4-state Potts model on the lattice of corner-sharing octahedra, with J₁, J₂, J₂′ and J₃

The infinite lattice of corner-sharing octahedra consists of the integer points (x, y, z) with exactly one odd coordinate, with metric R² = x² + y² + z². Each site has one of 4 colours s, and H = Σ J δ(sᵢ, sⱼ), counting each pair once, with couplings labelled by symmetry class.

class | R² | example | pairs per site
1 | 2 | (1,0,0) to (0,1,0) | 4
2 | 4 | (0,1,0) to (2,1,0), ends share 2 class-1 neighbours | 2
2′ | 4 | (−1,0,0) to (1,0,0), ends share 4 class-1 neighbours | 1
3 | 6 | (2,1,0) to (0,0,1) | 8

Bound the ground-state energy per site, E₀, for (J₁, J₂, J₂′, J₃) = (12, 8, 9, 2), (3, 1, 1, −1), (3, −1, 1, 1) and (3, 1, −1, 1).

With spatial averages P = ⟨δ(sᵢ, sⱼ)⟩, the energy per site is E = 4J₁P₁ + 2J₂P₂ + J₂′P₂′ + 8J₃P₃. An inequality that holds in every state of a small cluster can be averaged over all the cluster's symmetry images. That makes it a linear constraint on these moments in any configuration, periodic or not. Below, a, b, c, … are the values on a cluster's sites, in order, and brackets give the classes of their pairs. Each step adds a constraint that the last optimum violates, and minimizes E again. The steps were picked from a wider search, with the final certificate known.

For (12, 8, 9, 2), E = 48P₁ + 16P₂ + 9P₂′ + 16P₃. Term by term, E ≥ 0 at the moments (P₁, P₂, P₂′, P₃) = (0, 0, 0, 0).
On the 5-site cluster a (1,0,0), b (0,1,0), c (2,1,0), d (0,0,1), e (2,0,1) [ab, ac, ad, ae, bd, ce in class 1; bc, de in 2; be, cd in 3], unit weights give ⟨Σ N²⟩ = 5 + 12P₁ + 4P₂ + 4P₃ ≥ 4+1+1+1, or L₁ = −1 + 6P₁ + 2P₂ + 2P₃ ≥ 0. Here N is the total weight of the sites of one colour, and 4 integers with a given sum have the least Σ N² when as equal as possible. It was −1 at the last optimum; now linear programming gives E ≥ 8 at (0, 0, 0, 1/2).
On the 5-site cluster a (0,−1,0), b (−1,0,0), c (1,0,0), d (0,1,0), e (0,0,1) [ab, ac, ae, bd, be, cd, ce, de in 1; ad, bc in 2′], unit weights give ⟨Σ N²⟩ = 5 + 16P₁ + 4P₂′ ≥ 4+1+1+1, or L₂ = −1 + 8P₁ + 2P₂′ ≥ 0. It was −1, but (1/8, 0, 0, 1/8) still reaches 8.
On a (1,0,0), b (0,1,0), c (2,1,0), d (1,2,0), e (0,0,1), f (2,0,1) [ab, ac, ae, af, bd, be, cd, cf in 1; ad, bc, ef in 2; bf, ce, de, df in 3], unit weights give ⟨Σ N²⟩ = 6 + 16P₁ + 6P₂ + 8P₃ ≥ 4+4+1+1, or L₃ = −2 + 8P₁ + 3P₂ + 4P₃ ≥ 0. It was −1/2; now E ≥ 10 at (1/8, 0, 0, 1/4).
On the regular octahedron a (0,0,−1), b (0,−1,0), c (−1,0,0), d (1,0,0), e (0,1,0), f (0,0,1) [ab, ac, ad, ae, bc, bd, bf, ce, cf, de, df, ef in 1; af, be, cd in 2′], unit weights give ⟨Σ N²⟩ = 6 + 24P₁ + 6P₂′ ≥ 4+4+1+1, or L₄ = −2 + 12P₁ + 3P₂′ ≥ 0. It was −1/2; now E ≥ 32/3 at (1/6, 0, 0, 1/6).
The certificate is E − 32/3 = 4L₃ + (4/3)L₄ + 4P₂ + 5P₂′, in which no term is negative. From above, a search of periodic cells suggests colour 1 at (1,0,2); colour 2 at (0,0,1); colour 3 at (0,1,2), (0,0,3); otherwise colour 4, with periods (2,2,0), (2,0,2), (0,2,2) (6-site cell). Per cell 4 of 24, 0 of 12, 0 of 6 and 8 of 48 pairs are alike, which matches the optimum, so E₀ = 32/3.
Relative to the ordering energy (a uniformly random configuration’s energy minus this one’s), 89/4 − 32/3 = 139/12, the gap went 92%, 23%, 23%, 5.8%, 0, and dropping one constraint reopens it to 23% (L₃) or 5.8% (L₄). For general couplings the multipliers are 2J₃ on L₃, (J₁ − 4J₃)/3 on L₄, 2J₂ − 6J₃ on P₂ and J₂′ + 4J₃ − J₁ on P₂′. Varying J₂ alone, the proof holds for J₂ ≥ 6.

For (3, 1, 1, −1), E = 12P₁ + 2P₂ + P₂′ − 8P₃. With L₁ to L₄, E ≥ −22/3 at (0, 0, 2/3, 1).
On (2,1,0), (1,2,0), (0,0,1) [ab in 1; ac, bc in 3], weights 1, 1, −1 give ⟨Σ N²⟩ = 3 + 2P₁ − 4P₃ ≥ 1, or L₅ = 1 + P₁ − 2P₃ ≥ 0. It was −1; now E ≥ −10/3 at (0, 0, 2/3, 1/2).
The certificate is E + 10/3 = (1/3)L₄ + 4L₅ + 4P₁ + 2P₂. Take colour 1 at (0,1,−2), (1,2,0), (0,0,1), (2,1,2), (0,2,3), (1,0,4); colour 2 at (1,0,−2), (0,1,0), (0,3,0), (2,0,1), (1,2,2), (0,0,3); colour 3 at (0,0,−1), (2,1,0), (0,2,1), (1,0,2), (3,0,2), (0,1,4); otherwise colour 4, with periods (4,0,0), (0,4,0), (2,2,4) (24-site cell). Per cell 0 of 96, 0 of 48, 16 of 24 and 96 of 192 pairs are alike, which matches the optimum, so E₀ = −10/3.
Relative to the ordering energy, 7/4 + 10/3 = 61/12, the gap went 79%, 0, and dropping one constraint reopens it to 3.3% (L₄) or 79% (L₅). As P₂′ = 2/3 + (1/3)L₄ − 4P₁, any configuration within ε of E₀ has 2/3 − ε ≤ P₂′ ≤ 2/3 + ε.

For (3, −1, 1, 1), E = 12P₁ − 2P₂ + P₂′ + 8P₃. With L₁ to L₅, E ≥ −4/3 at (0, 1, 2/3, 0).
The certificate is E + 4/3 = (1/3)L₄ + 8P₁ + 2(1 − P₂) + 8P₃. Take colour 1 at (0,0,1); colour 2 at (0,0,3); colour 3 at (1,0,0), (1,0,2); otherwise colour 4, with periods (2,0,0), (0,2,0), (0,0,4) (6-site cell). Per cell 0 of 24, 12 of 12, 4 of 6 and 0 of 48 pairs are alike, which matches the optimum, so E₀ = −4/3.
Relative to the ordering energy, 19/4 + 4/3 = 73/12, dropping one constraint reopens the gap to 2.7% (L₄). The simpler choice of colour 1 at (0,1,0); colour 2 at (0,0,1); otherwise colour 3, with periods (2,0,0), (0,2,0), (0,0,2) (3-site cell) has moments (0, 1, 1, 0), so the certificate's nonzero term is L₄ = 1, and it lies (1/3)·1 = 1/3 above the lower bound.

For (3, 1, −1, 1), E = 12P₁ + 2P₂ − P₂′ + 8P₃. With L₁ to L₅, E ≥ 1/3 at (0, 2/3, 1, 0).
The certificate is E − 1/3 = (2/3)L₃ + (20/3)P₁ + (1 − P₂′) + (16/3)P₃. Take colour 1 at (1,0,0); colour 2 at (1,0,2); colour 3 at (0,0,1), (0,0,3); otherwise colour 4, with periods (2,0,0), (0,2,2), (0,2,−2) (6-site cell). Per cell 0 of 24, 8 of 12, 6 of 6 and 0 of 48 pairs are alike, which matches the optimum, so E₀ = 1/3.
Relative to the ordering energy, 21/4 − 1/3 = 59/12, dropping one constraint reopens the gap to 6.8% (L₃). For general couplings the multipliers are 2J₂/3 on L₃, (12J₁ − 16J₂)/3 on P₁, −J₂′ on (1 − P₂′) and (24J₃ − 8J₂)/3 on P₃. Varying J₂′ alone, the proof holds for J₂′ ≤ 0. Above 0 the structure is beaten by colour 1 at (0,1,0); colour 2 at (0,1,2); colour 3 at (0,0,1), (0,0,3); otherwise colour 4, with periods (2,2,0), (2,0,2), (0,2,2) (6-site cell), with moments (0, 2/3, 2/3, 0).

The searches whose results were kept took 0.05 s, with candidate clusters and inequalities already listed.